Rydberg blockade on a gyroelongated pentagonal pyramid, at detuning Δ = 2

Among 11 atoms, the blockaded pairs are the path 1–2–…–10, 1–5, 1–6, 1–7, 1–11, 2–7, 2–8, 2–11, 3–8, 3–9, 3–11, 4–9, 4–10, 4–11, 5–10, 5–11, 6–10. No such pair may be doubly excited. In units of half the Rabi frequency, H = −Σ σˣᵢ − Δk on the allowed configurations, where k counts excited atoms and Δ = 2. Bound the lowest energy E₀.

Bounds, including those on Hψ/ψ, ⟨k⟩ and the cliques' levels, are rounded outwards (lower ones down, upper ones up). Widths come from the printed bounds.

Keeping the blockade only inside the cliques {1,2,7}, {3,8,9}, {4,5,11}, {6,10} enlarges the space, which can only lower the energy. Each clique is then a superatom whose drive grows as √size, with lowest level −(2 + √(4 + 4×3))/2 = −3 and −(2 + √(4 + 4×2))/2 > −2.733, so E₀ ≥ −3×3 − 2.733 = −11.733.

Off-diagonal elements are ≤ 0, so E₀ ≥ min Hψ/ψ for any ψ > 0 (Barta). The N(k) configurations with k excitations leave at most F(k) atoms free to be excited. Take ψ = 0.86ᵏ. Then Hψ/ψ (last column) is lowest for an excited set that leaves the most free:
k | N | such a set | its free atoms | F | −k/0.86 − 2k − 0.86F ≥
0 | 1 | {} | {1…11} | 11 | −9.46
1 | 11 | {6} | {2,3,4,8,9,11} | 6 | −8.33
2 | 30 | {1,8} | {4,10} | 2 | −8.05
3 | 15 | {1,3,10} | {} | 0 | −9.49
So this ψ gives E₀ ≥ −9.49. From above, ψ = 1.1ᵏ weights the rows by N×1.21ᵏ ≈ 1, 13.3, 43.9, 26.6. The unrounded weights give ⟨k⟩ ≥ 2.132, so E₀ ≤ −(2 + 2/1.1)⟨k⟩ ≤ −8.14.

Now let ψ be any function of k. Barta gives E₀ ≥ −8.59 if every ratio r(k) = ψ(k+1)/ψ(k) has F(k)r(k) ≤ 8.59 − 2k − k/r(k−1). Rounding each down:
  r(0) = 8.59/11 → 0.78
  r(1) = (8.59 − 2 − 1/0.78)/6 → 0.884
  r(2) = (8.59 − 4 − 2/0.884)/2 → 1.163
and finally 8.59 − 6 − 3/1.163 ≈ 0.010 ≥ 0. This is a tridiagonal eigenproblem with squared off-diagonals (k+1)F(k) = 11, 12, 6. Rayleigh's upper bound replaces F(k) by its mean (k+1)N(k+1)/N(k), giving 11, 2²×30/11 ≈ 10.9, 3²×15/30 ≈ 4.50.

Barta's and Rayleigh's bounds, each optimized separately, with parameters counted after symmetry and widths relative to the 2.3725 that driving provably gains below −6:
  ψ(k), from the two tridiagonal eigenvalues (3 parameters): [−8.5845, −8.2371], 15%
  a factor per excited atom (3 parameters): [−9.4808, −8.2490], 52%
  × a function of k (5 parameters): [−8.5845, −8.2998], 12%
  × a factor per free atom (8 parameters): [−8.4412, −8.3698], 3.0%
  × second-neighbour pair factors (9 parameters): [−8.4330, −8.3715], 2.6%
  eigenvector (all 57 configurations): [−8.3726, −8.3725]

Eigenvectors also give E₀ ≥ −7.8394 at Δ = 1.75 and −8.9323 at 2.25. By concavity in Δ, the ground state's ⟨k⟩ lies between 4(8.3725 − 7.8394) = 2.1324 and 4(8.9323 − 8.3725) = 2.2392. So a measurement finds one of the 15 maximum independent sets with probability ≥ ⟨k⟩ − 2 ≥ 0.1324 (numerically 0.40).